Stretching zero-point energy of 1-pyrazoline

Consider the 6 bonds to hydrogen of 1-pyrazoline (SMILES C1CN=NC1), leaving out all other motion: 1 and 2 are C–H (1.101 Å, a = 1.94 Å⁻¹); 3 and 4 are C–H (1.104 Å, a = 1.95 Å⁻¹); 5 is C–H (1.100 Å, a = 1.95 Å⁻¹); 6 is C–H (1.099 Å, a = 1.94 Å⁻¹). With Δrᵢ a bond's extension and aᵢ its Morse parameter, let xᵢ = aᵢΔrᵢ ∈ ℝ, pᵢ = −i∂/∂xᵢ and yᵢ = 1 − exp(−xᵢ). Wilson's kinetic matrix and B3LYP/def2-SVP force constants, rounded and without couplings under 0.4%, give symmetric matrices g and f. In cm⁻¹, H = p·gp + y·fy, with

p·gp = 68.2(p₁² + p₂² + p₆²) + 68.9(p₃² + p₄² + p₅²) − 3.1(p₁p₃ + p₂p₄) − 3.2p₅p₆,
y·fy = 35300(y₁² + y₂²) + 34400(y₃² + y₄²) + 35000y₅² + 35700y₆² + 580(y₁y₃ + y₂y₄) + 550y₅y₆.

Bound its lowest eigenvalue E. All claims are about this model, not about experiment.

Bounds, including any figure marked "at least", are rounded outwards (lower ones down, upper ones up); within lower bounds, ε and d·η/2 are rounded up, and the bonds' energies down. The percentages below come from the printed numbers.

Uncoupled, each bond would be a Morse oscillator with energy √(gᵢᵢfᵢᵢ) − gᵢᵢ/4, in all 2·1534.5492 + 2·1522.3074 + 1535.6755 + 1543.3153 = 9192.7040. Since |2gᵢⱼpᵢpⱼ| ≤ ε(gᵢᵢpᵢ² + gⱼⱼpⱼ²) for ε = |gᵢⱼ|/√(gᵢᵢgⱼⱼ), and likewise for f, paying for the cross terms leaves the shares (0.977, 0.977, 0.977, 0.977, 0.976, 0.976) of the gᵢᵢ and (0.991, 0.991, 0.991, 0.991, 0.992, 0.992) of the fᵢᵢ. So E ≥ 2·1510.07 + 2·1498.03 + 1511.19 + 1518.7 = 9046.09, and with one quantum in bond 3 the next level is at least 11941.18.

Completing a square with any vector field F(x) gives p·gp ≥ div F − F·g⁻¹F. Take F = N(y − η) for a matrix N with diagonal d, so that div F = Σdᵢ(1 − yᵢ), and put η = f⁻¹d/2. What remains is a quadratic form, and

E ≥ tr N − d·η/2 whenever f − Nᵀg⁻¹N ⪰ 0.

For N = diag(1540.3, 1540.3, 1528.3, 1528.3, 1540.6, 1548) that matrix has the pivots 494, 494, 3.34, 3.34, 533, 2.93, and E ≥ 9225.8 − 100.48. The choice N = √(gf) makes the matrix vanish. Its trace is half the sum of the harmonic frequencies 3065.6, 3065.6, 3087.5, 3115.9, 3115.9, 3138.2, which before their rounding is at least 9294.4125. It has d = (1551.42, 1551.42, 1539.35, 1539.35, 1552.71, 1560.18) and η = (0.0218, 0.0218, 0.0222, 0.0222, 0.0220, 0.0217), whose unrounded values give d·η/2 ≤ 101.9702.

From above, take the product of exp(−bᵢ(1 − mᵢ)xᵢ + bᵢyᵢ), with b = (22.75, 22.75, 22.34, 22.34, 22.54, 22.88) and means ⟨y⟩ = m = (0.0218, 0.0218, 0.0222, 0.0222, 0.022, 0.0217). Its energy is 4545.48 (kinetic) + 4546.02 (variances) + 102.03 (m·fm). Ritz's method multiplies it by polynomials in y. Each distance below is to the best opposite bound, 9192.450646 or 9192.450648, relative to the anharmonic correction 101.9702.

method | bound | distance | time
N diagonal | ≥ 9125.32 | 66% | 30 ms
N on bonds that meet (12 entries) | ≥ 9192.4423 | 0.0082% | 30 ms
N full (36 entries) | ≥ 9192.4423 | 0.0082% | 8 ms
degree 0 (1 function) | ≤ 9193.6 | 1.1% | 40 ms
degree 2 (28 functions) | ≤ 9192.467 | 0.016% | 40 ms
degree 4 (210 functions) | ≤ 9192.450664 | 1.8×10⁻⁵% | 60 ms
degree 6 (924 functions) | ≤ 9192.450648 | 2.0×10⁻⁶% | 80 ms

Temple's inequality, with the variance 0.001229 at degree 6 and the next level's bound 11941.18, gives E ≥ 9192.450646. That beats the full N. So 9192.450646 ≤ E ≤ 9192.450648 for 1-pyrazoline, and the uncoupled value is too high by at least 0.25.

Forcing some entries of N to zero, and maximizing its trace again, shows what the 5 kinds of pair with the largest |NᵢⱼNⱼᵢ| are worth; the loss is the fall in the lower bound. Couplings are relative to the geometric mean of the diagonal, and the correlation of the y's is the Ritz state's.

pairs | bonds | in g | in f | correlation | loss
(5,6) | C–H, C–H | −0.023 | 0.008 | −0.015 | 24
(1,3) (2,4) | C–H, C–H | −0.023 | 0.008 | −0.015 | 43
(1,2) | C–H, C–H | 0 | 0 | 0.000 | <0.3
(1,4) (2,3) | C–H, C–H | 0 | 0 | 0.000 | <0.3
(1,5) (2,5) | C–H, C–H | 0 | 0 | 0.000 | <0.3

For other masses, recalculate the full N, and the Ritz value at degree 6 with b and m adapted to the new g. A deuteron on bond 1 makes g₁₁ = 36.75 and 8787.4799 ≤ E ≤ 8787.4887. A deuteron on bond 3 makes g₃₃ = 37.12 and 8790.6623 ≤ E ≤ 8790.6711. A deuteron on bond 5 makes g₅₅ = 37.12 and 8787.1031 ≤ E ≤ 8787.1119. A deuteron on bond 6 makes g₆₆ = 36.75 and 8785.1457 ≤ E ≤ 8785.1545. In this model deuterium therefore prefers bond 6 (C–H), by at least 1.9 cm⁻¹.

Gaps and ratios use the printed bounds unless stated. Intermediate decimals and uncertified values are each rounded from full precision. The final lower bound is from Temple's inequality.